The monomer–dimer gas on the hyperkagome lattice with two types of bond

The infinite hyperkagome lattice has sites A to F in each cell (r₁,r₂,r₃). With a bare letter meaning cell 0, the bonds of type 1 are the translates of A–B(1,0,0), A–D, B–C, B–E, B–F(−1,0,−1), C–D, D–E(0,−1,0) and D–F; those of type 2 are the translates of A–C, A–F(0,0,−1), C–E and E–F(0,1,0). Dimers cover bonds, no two sharing a site, with activity z on type 1 and 2z on type 2, where z = 1/4. Bound the pressure p = lim (ln Z)/N per site.

Bounds are rounded outwards (lower ones down, upper ones up). Gaps and percentages come from the printed numbers.

By Heilmann–Lieb the matching polynomial's roots are real, with squares x ≤ 4×5 = 20, as a path continues along bonds of total weight at most 5. So p is the mean of g(x) = ½ ln(1 + (1/4)x), whose derivatives alternate in sign. By Godsil, ⟨xᵏ⟩ counts closed walks of length 2k on the tree of self-avoiding paths, each outward step weighted by its activity over z.

From A, C, E or F, the paths of 1, 2, … steps weigh 6, 22, 78, 286, 1030, and the closed walks of 2, 4, … steps 6, 6² + 2×3 + 2×2×4 = 58, 6³ + 2×6×22 + 2×3² + 2×2×4² + 78 = 640, then 7542 and 92528.
From B or D, the paths of 1, 2, … steps weigh 4, 20, 68, 244, 884, and the closed walks of 2, 4, … steps 4, 4² + 4×5 = 36, 4³ + 2×4×20 + 4×5² + 68 = 392, then 4620 and 56880.
With four rings of 3 bonds per cell, of total weight 8, the mean first departs from that on the tree of all non-reversing paths at k = 3: 1696/3 − 6×8/6 = 1672/3.

For k = 0, 1, …, the moments mₖ = ⟨xᵏ⟩ begin 1, 16/3, 152/3, 1672/3, 6568, 241936/3, 3053888/3, 39329320/3. The means of (20 − x)xᵏ begin 44/3, 56, 456, 13736/3, 152144/3, 594944.

A Gauss, Radau or Lobatto rule replaces the spectrum by a few weighted nodes with the same moments up to order K, fixing none, one or both ends of x's range as nodes. The others are the roots of a polynomial that is orthogonal under the weight which vanishes at those ends. The rule integrates a Hermite interpolant of g, whose remainder has one sign, so rules with a node at 0 give lower bounds and the others upper bounds.
K = 1: Lobatto gives (11/15) g(0) + (4/15) g(20), so p ≥ 0.238.
   Gauss gives g(16/3), so p ≤ 0.424.
K = 2: Radau gives (25/57) g(0) + (32/57) g(19/2), so p ≥ 0.341.
   Radau gives (242/267) g(42/11) + (25/267) g(20) ≈ 0.304 + 0.084, so p ≤ 0.388.
K = 3: Lobatto gives (37/95) g(0) + 0.5800 g(57/7) + (38/1245) g(20) ≈ 0 + 0.322 + 0.027, so p ≥ 0.349.
   Gauss, from the roots of 25x² − 323x + 456, gives 0.6162 g(1.613) + 0.3838 g(11.31) ≈ 0.104 + 0.258, so p ≤ 0.362.
K = 4: Radau, from the roots of 57x² − 955x + 3116, gives (683/2337) g(0) + 0.4295 g(4.439) + 0.27826 g(12.316) ≈ 0 + 0.1603 + 0.1956, so p ≥ 0.3559.
   Radau, from the roots of 999x² − 11705x + 13632, gives 0.56846 g(1.3114) + 0.421371 g(10.4053) + 0.010168 g(20) ≈ 0.0806 + 0.2700 + 0.0091, so p ≤ 0.3597.
K = 5: Lobatto, from the roots of 6816x² − 105771x + 303989, gives 0.2703 g(0) + 0.4099 g(3.809) + 0.31645 g(11.709) + 0.003333 g(20) ≈ 0 + 0.1371 + 0.2164 + 0.0030, so p ≥ 0.3565.
   Gauss, from the roots of 2732x³ − 55805x² + 278963x − 182984, gives 0.4529 g(0.7701) + 0.33674 g(6.726) + 0.21032 g(12.93) ≈ 0.0399 + 0.1661 + 0.1517, so p ≤ 0.3577.
K = 6: Radau, from the roots of 89x³ − 2150x² + 14651x − 24113, gives 0.2200 g(0) + 0.33863 g(2.4178) + 0.277988 g(8.40078) + 0.163380 g(13.3387) ≈ 0 + 0.080049 + 0.157267 + 0.119810, so p ≥ 0.35712.
   Radau, from the roots of 1232569x³ − 23681350x² + 108333046x − 62146198, gives 0.427125 g(0.66774) + 0.328482 g(6.03643) + 0.2432993 g(12.50883) + 0.00109398 g(20) ≈ 0.032970 + 0.151090 + 0.172451 + 0.000980, so p ≤ 0.35750.

Gaps are relative to the last row's midpoint, p ≈ 0.357, and some odd K are skipped.
K | p ≥ | p ≤ | gap/p
6 | 0.35712 | 0.35750 | 0.11%
7 | 0.35718 | 0.35731 | 0.036%
8 | 0.357245 | 0.357285 | 0.011%
10 | 0.3572582 | 0.3572626 | 0.0012%
12 | 0.35725969 | 0.35726020 | 0.00014%
13 | 0.35725977 | 0.35725995 | 5.0×10⁻⁵%
These rules and 14 exact moments took 0.7 s. The Mayer series begins 2/3 − 19/24 + 209/144 − 821/256 ≈ −1.881, with growing terms. Over a range of z, K = 8 gives:
z | p ≥ | p ≤
1/16 | 0.132017 | 0.132018
1/8 | 0.224647 | 0.224649
1/4 | 0.357245 | 0.357285
1/2 | 0.53058 | 0.53107
1 | 0.7403 | 0.7435
5/2 | 1.060 | 1.078

The covered share of the sites is ρ = ⟨zx/(1 + zx)⟩. Its derivatives in x alternate too, and the rules without the top node are Padé approximants. These are the first few.
ρ ≤ 16z/(3 + 16z) ≤ 0.5715
ρ ≥ 32z/(6 + 57z) ≥ 0.3950
ρ ≤ (400z + 1368z²)/(75 + 969z + 1368z²) ≤ 0.4606
ρ ≥ (912z + 6616z²)/(171 + 2865z + 9348z²) ≥ 0.4359
ρ ≤ (43712z + 477616z² + 548952z³)/(8196 + 167415z + 836889z² + 548952z³) ≤ 0.4450
K = 13 gives 0.4424730 ≤ ρ ≤ 0.4424752. The Bethe approximation, which ignores rings, gives p ≈ 0.3585, and that lies 0.35% of p above the upper bound.